Density-matrix bounds for ClBP as the B–Cl bond stretches, (9e, 8o)

The model geometry is linear, with these bond lengths in Å: B–P 1.73; B–Cl 1.69. From there B–Cl is set to r = 1.4, 1.69, 2, 2.5, 2.9 and 3.4 Å, the pieces moving rigidly. At each point H is the Coulomb Hamiltonian of 9 electrons in the 8 natural orbitals of a ²B₂ CASSCF/cc-pVDZ solution, with 14 inner orbitals (9 a₁, 3 b₁, 2 b₂) kept full. This finite model is defined by its integrals in double precision, and its lower bounds say nothing about the continuum.

Orbitals at 1.69 Å (C2v labels; main atomic weights; outer means beyond the valence shells):
1 (a₁): σ on P; P 3p 54%, P 3s 29%
2 (b₂): Cl 3pπ
3 (a₁): σ(B–Cl); Cl 3p 70%, B 2s 11%
4 (b₁): π(B–P); P 3p 64%, B 2p 35%
5 (b₂): π(B–P); P 3p 77%, B 2p 19%
6 (b₁): π*(B–P); B 2p 57%, P 3p 35%
7 (a₁): σ*(B–Cl); Cl 3p 22%, B 2s 20%, B 2p 16%, non-valence 34%
8 (b₂): partly outer π

E(r) is H's lowest doublet eigenvalue, in millihartree (mEh) from −824.906 hartree. The correlation energy will mean its depth below Φ, the high-spin determinant of these orbitals with most weight in that state. How do the lower bounds hold up along this path, and what do they prove about its shape?

Energy bounds are rounded outwards (lower ones down, upper ones up). The gaps and percentages that follow come from the printed numbers.

⟨H⟩ is linear in the one- and two-electron density matrices (the moments), so its minimum under conditions that every state obeys is a lower bound, here certified in interval arithmetic. The minimizing moments are called the optimum. With annihilators a, occupations n = a†a and their total N, ⟨B†B⟩ ≥ 0 for any linear combination B of monomials aa (D), a†a† (Q) or a†a (G). For aaa (T1) or a†aa (T2), the three-electron terms cancel in ⟨B†B + BB†⟩ ≥ 0. With S_z = S = 1/2, the sum rules are ⟨X(N↑ − 5)⟩ = ⟨X(N↓ − 4)⟩ = ⟨XS₊⟩ = 0 for X = 1 or a†a.

Full CI gives the trial state Ψ (²B₂), which is numerically exact, so the gaps below are the lower bounds' own slack.
r | natural occupations | weight of Φ | correlation energy | E ≤
1.4 Å | 1.99 1.98 1.98 1.95 1.00 0.06 0.02 0.02 | 0.95 | 51.3 | 32.878
1.69 Å | 1.99 1.98 1.98 1.94 1.00 0.07 0.02 0.02 | 0.94 | 55.5 | −55.320
2 Å | 1.99 1.97 1.96 1.93 0.99 0.07 0.04 0.04 | 0.92 | 64.2 | −32.506
2.5 Å | 1.99 1.97 1.92 1.88 0.99 0.13 0.08 0.04 | 0.87 | 84.4 | 36.899
2.9 Å | 2.00 1.96 1.92 1.70 0.99 0.31 0.09 0.04 | 0.78 | 110 | 74.960
3.4 Å | 2.00 1.96 1.92 1.38 0.98 0.63 0.09 0.04 | 0.59 | 156 | 95.334
At 3.4 Å, Φ is a poor reference. It may lie well above the Hartree–Fock determinant, which would make the relative gaps there look smaller.

Lower bounds, with each gap as a share of the correlation energy:
r | DQ | DQG | DQG+T1 | DQG+T1+T2
1.4 Å | −214 (481%) | 27.61 (10%) | 31.190 (3.3%) | 32.803 (0.15%)
1.69 Å | −371 (569%) | −63.44 (15%) | −58.29 (5.4%) | −55.476 (0.28%)
2 Å | −451 (652%) | −46.64 (22%) | −38.31 (9.0%) | −33.028 (0.81%)
2.5 Å | −511 (649%) | 17.87 (23%) | 27.92 (11%) | 35.968 (1.1%)
2.9 Å | −521 (542%) | 52.2 (21%) | 63.43 (10%) | 73.584 (1.3%)
3.4 Å | −514 (391%) | 69.0 (17%) | 81.59 (8.8%) | 93.386 (1.2%)
mean seconds | 0.5 | 0.8 | 1.5 | 9.1

Next is the DQG optimum, uncertified. An eigenvalue is the least value of a condition's mean square over B with coefficients of norm 1 (– if above −10⁻⁵). At 2 Å, 2.5 Å, 2.9 Å and 3.4 Å another doublet is so close that the optimum may resemble a mixture of states.
r | DQG gap | largest difference from Ψ's occupations | T1 eigenvalue | T2 eigenvalue | gap closed by T1
1.4 Å | 5.268 | 0.022 | −0.0061 | −0.013 | 68%
1.69 Å | 8.12 | 0.028 | −0.0077 | −0.017 | 63%
2 Å | 14.134 | 0.19 | −0.018 | −0.026 | 59%
2.5 Å | 19.029 | 0.33 | −0.031 | −0.042 | 53%
2.9 Å | 22.76 | 0.38 | −0.035 | −0.049 | 49%
3.4 Å | 26.334 | 0.42 | −0.042 | −0.045 | 48%

At 1.69 Å, Ψ has the leading weights |22221000⟩ 0.945, |22201200⟩ 0.026, |21121011⟩ 0.0071 (digits are occupations of that point's natural orbitals, in order). The DQG optimum violates T1, for example on orbitals 2 [Cl 3pπ], 5 [π(B–P)] and 8 [partly outer π]. For B = a₈↓a₅↓a₂↓ (braces are anticommutators), {B†, B} = n₂↓n₅↓n₈↓ + (1−n₂↓)(1−n₅↓)(1−n₈↓) = 1 − n₂↓ − n₅↓ − n₈↓ + n₂↓n₅↓ + n₂↓n₈↓ + n₅↓n₈↓ has the mean 0.001 in Ψ, but −0.007 in that optimum. Alone, this inequality gives E ≥ −63.34, closing 1.2% of the gap.

That optimum also violates T2, for example on orbitals 4, 5 [π(B–P)] and 6 [π*(B–P)]. Take B₁ = a†₄↑a₆↑a₅↓ and B₂ = a†₆↓a₅↓a₄↓.
rounded mean of | Ψ | DQG
{B₁†, B₁} = (1−n₄↑)n₅↓n₆↑ + n₄↑(1−n₅↓)(1−n₆↑) = n₄↑ − n₄↑n₅↓ − n₄↑n₆↑ + n₅↓n₆↑ | 0.965 | 0.949
{B₂†, B₂} = n₄↓n₅↓(1−n₆↓) + (1−n₄↓)(1−n₅↓)n₆↓ | 0.031 | 0.020
{B₁†, B₂} = −[n₅↓ + (1−n₅↓)]a†₆↑a†₆↓a₄↓a₄↑ = −a†₆↑a†₆↓a₄↓a₄↑ | 0.159 | 0.157
In the last column the cross term's size exceeds the Cauchy–Schwarz limit √(0.949×0.020) = 0.138. For B = B₁ − 5B₂, ⟨B†B + BB†⟩ = 0.949 + 25×0.020 − 10×0.157 = −0.121, against 0.150 in Ψ. Alone, this 2×2 block gives E ≥ −63.41, closing 0.4% of the gap.

At 3.4 Å, where the DQG gap is largest in mEh, Ψ has the leading weights |22221000⟩ 0.591, |22201200⟩ 0.236, |22211100⟩ 0.095. The DQG optimum violates T1, for example on orbitals 3 [π(B–P)] and 7 [π*(B–P)]. For B = a₇↑a₃↓a₃↑, {B†, B} = n₃↑n₃↓n₇↑ + (1−n₃↑)(1−n₃↓)(1−n₇↑) = 1 − n₃↑ − n₃↓ − n₇↑ + n₃↑n₃↓ + n₃↑n₇↑ + n₃↓n₇↑ has the mean 0.004 in Ψ, but −0.025 in that optimum. Alone, this inequality gives E ≥ 69.3, closing 1.1% of the gap.

That optimum also violates T2, for example on orbitals 3, 5 [π(B–P)] and 7, 8 [π*(B–P)]. Take B₁ = a†₅↑a₃↓a₃↑ and B₂ = a†₈↑a₇↑a₃↓.
rounded mean of | Ψ | DQG
{B₁†, B₁} = n₃↑n₃↓(1−n₅↑) + (1−n₃↑)(1−n₃↓)n₅↑ = n₅↑ + n₃↑n₃↓ − n₃↑n₅↑ − n₃↓n₅↑ | 0.092 | 0.037
{B₂†, B₂} = n₃↓n₇↑(1−n₈↑) + (1−n₃↓)(1−n₇↑)n₈↑ | 0.019 | 0.001
{B₁†, B₂} = −[n₃↓ + (1−n₃↓)]a†₃↑a†₈↑a₇↑a₅↑ = −a†₃↑a†₈↑a₇↑a₅↑ | 0.018 | 0.032
In the last column the cross term's size exceeds the Cauchy–Schwarz limit √(0.037×0.001) = 0.006. For B = B₁ − B₂, ⟨B†B + BB†⟩ = 0.037 + 0.001 − 2×0.032 = −0.026, against 0.075 in Ψ. Alone, this 2×2 block gives E ≥ 69.2, closing 0.8% of the gap.

One point's lower bound and another's upper bound enclose E(3.4 Å) − E(1.69 Å), which the trial energies put at 150.654.
conditions | at least | at most | width over that
DQG | 69.0 − (−55.320) = 124.32 | 95.334 − (−63.44) = 158.774 | 23%
DQG+T1 | 81.59 − (−55.320) = 136.91 | 95.334 − (−58.29) = 153.624 | 11%
DQG+T1+T2 | 93.386 − (−55.320) = 148.706 | 95.334 − (−55.476) = 150.81 | 1.4%
DQG proves that 1.69 Å is the lowest of these points in this orbital space, whereas DQ cannot rule out 1.4 Å, 2 Å, 2.5 Å, 2.9 Å or 3.4 Å.